Temple's bound for H₄³⁺ as a tetrahedron

Nuclei 1–4 (charge 1) are 3 from the origin along (1,1,1), (1,−1,−1), (−1,1,−1) and (−1,−1,1). They are held fixed. An electron in ℝ³, at distances r₁, …, r₄ from them, has H = −½Δ − 1/r₁ − 1/r₂ − 1/r₃ − 1/r₄ in atomic units. We enclose its ground energy E from a trial function's mean ⟨H⟩ and variance σ².

Bounds are rounded outwards (lower ones down, upper ones up), and gaps come from the printed numbers. Each basis's ⟨H⟩ and Eckart's numerator are rounded up, and ρ and Eckart's denominator down.

The point group Td makes all 4 sites equivalent. The distances, which the sums use unrounded, are
site | to 1 | to 2 | to 3 | to 4 | others' charge/distance, summed | ⟨H⟩ in its 1s orbital
1 | 0 | 4.90 | 4.90 | 4.90 | 0.612 | −1.11

The ground state has no node, so the group leaves it unchanged, and all trial functions below are invariant too. If ρ is at most the next level of that symmetry, then ⟨(H−E)(H−ρ)⟩ ≥ 0, so E ≥ ⟨H⟩ − σ²/(ρ − ⟨H⟩) once ⟨H⟩ < ρ. Birman–Schwinger with N Sturmian shells on each of the 4 sites and a bounded tail certifies these floors under the first three such levels:
N | lowest | second | third | time
2 | −2.01 | −1.21 | −1.13 | 10 ms
4 | −1.35 | −0.899 | −0.675 | 9 ms
6 | −1.24 | −0.775 | −0.625 | 10 ms
8 | −1.23 | −0.744 | −0.603 | 20 ms
12 | −1.22 | −0.731 | −0.590 | 50 ms
20 | −1.209 | −0.7269 | −0.5846 | 0.8 s
So take ρ = −0.727.

As a first trial function u, add up
e^(−0.06rᵢ²) + 10e^(−0.3rᵢ²) + 10e^(−2rᵢ²) for i = 1–4.
With T = −½Δ and V = T − H, normalized u has ⟨T⟩ = 0.343, ⟨V⟩ = 1.508, ‖Tu‖² = 0.584, 2⟨Tu,Vu⟩ = 1.984 and ⟨V²⟩ = 2.977. So ⟨H⟩ is in [−1.165, −1.164] and σ² = ‖Hu‖² − ⟨H⟩² ≈ 0.584 − 1.984 + 2.977 − 1.356, from unrounded integrals, is at most 0.221, which gives E ≥ −1.165 − 0.221/0.437 ≥ −1.68.

Now give each site Gaussians with exponents 0.015×2.5ʲ, j = 0–31 for s, 1–10 for p, 1–6 for d and 2–4 for f, and keep their combinations of that symmetry; the interval integrals take 1.3 s. Temple uses the Ritz vector, and Lehmann's bound is Temple's maximized over the basis, which grows in j or in angular momentum, whichever gives the smaller σ². The split is the percentage of σ² within 0.15 of a site, from 0.15 to 1.5, and beyond 1.5 (uncertified).
basis | size | ⟨H⟩ | σ² ≤ | split | Temple | Lehmann | its gap/(−E)
s, j≤3 | 4 | −1.122 | 0.188 | 34/50/16 | −1.60 | −1.42 | 25%
sp, j≤3 | 7 | −1.162 | 0.157 | 39/51/10 | −1.53 | −1.30 | 11%
sp, j≤6 | 13 | −1.2033 | 0.153 | 85/13/2 | −1.525 | −1.277 | 6.1%
sp, j≤10 | 21 | −1.2052 | 0.0356 | 91/2/7 | −1.280 | −1.250 | 3.7%
sp, j≤15 | 26 | −1.2052 | 0.00668 | 51/10/39 | −1.220 | −1.217 | 0.98%
spd, j≤15 | 32 | −1.20761 | 0.00357 | 92/1/7 | −1.2151 | −1.2137 | 0.50%
spd, j≤20 | 37 | −1.20761 | 0.000649 | 57/8/35 | −1.2090 | −1.2087 | 0.090%
spd, j≤25 | 42 | −1.207610 | 0.000341 | 17/15/68 | −1.20832 | −1.20791 | 0.025%
spdf, j≤25 | 48 | −1.2077400 | 5.31×10⁻⁵ | 68/7/25 | −1.207851 | −1.207837 | 0.0080%
spdf, j≤31 | 54 | −1.2077400 | 2.19×10⁻⁵ | 23/18/59 | −1.207786 | −1.207770 | 0.0025%
In the last row Temple's bound is 2.19×10⁻⁵/0.481 ≈ 4.6×10⁻⁵ under ⟨H⟩, and beats the Sturmian floor −1.209.

Raising the top exponent from 13970 to 1.4×10⁶ divides σ² by 5.5 and lifts Temple's bound by 0.0061, while the unrounded ⟨H⟩ moves by 8×10⁻⁹. In the row sp, j≤6, Lehmann's vector cuts Temple's error, measured from −1.2077400, 4.6-fold although only 64% of it is the wanted state; 26% is the last row's second Ritz state, at −0.725.

Leaving out some of the 54 functions moves the two unrounded bounds as follows:
left out | ⟨H⟩ rises by | Lehmann falls by
j>10 | 8.4×10⁻⁶ | 0.0035
exponents up to 0.0375 | 1.5×10⁻⁶ | 1.9×10⁻⁶
p | 0.011 | 0.0010
d | 0.0017 | 0.00014
f | 0.00013 | 5.4×10⁻⁵

With ρ = −0.899 from N = 4, Temple's last gap would be 7.1×10⁻⁵ in place of 4.6×10⁻⁵. Ignoring symmetry, ρ couldn't exceed the first excited level, about −1.092 (uncertified), which would widen the gap at least 4.1-fold. Lehmann's method with two levels under ρ = −0.585 gives E ≥ −1.207763. Its floor for the second level of this symmetry is no better than the Sturmian one, which, with the second Ritz value, puts that level in [−0.7269, −0.7254], which is [0.4808, 0.4824] above E. By Eckart's inequality, at most (⟨H⟩ − E)/(ρ − E) ≤ 2.3×10⁻⁵/0.480 ≤ 4.8×10⁻⁵ of the last Ritz vector's squared norm lies outside the true state. Altogether −1.207763 ≤ E ≤ −1.20774.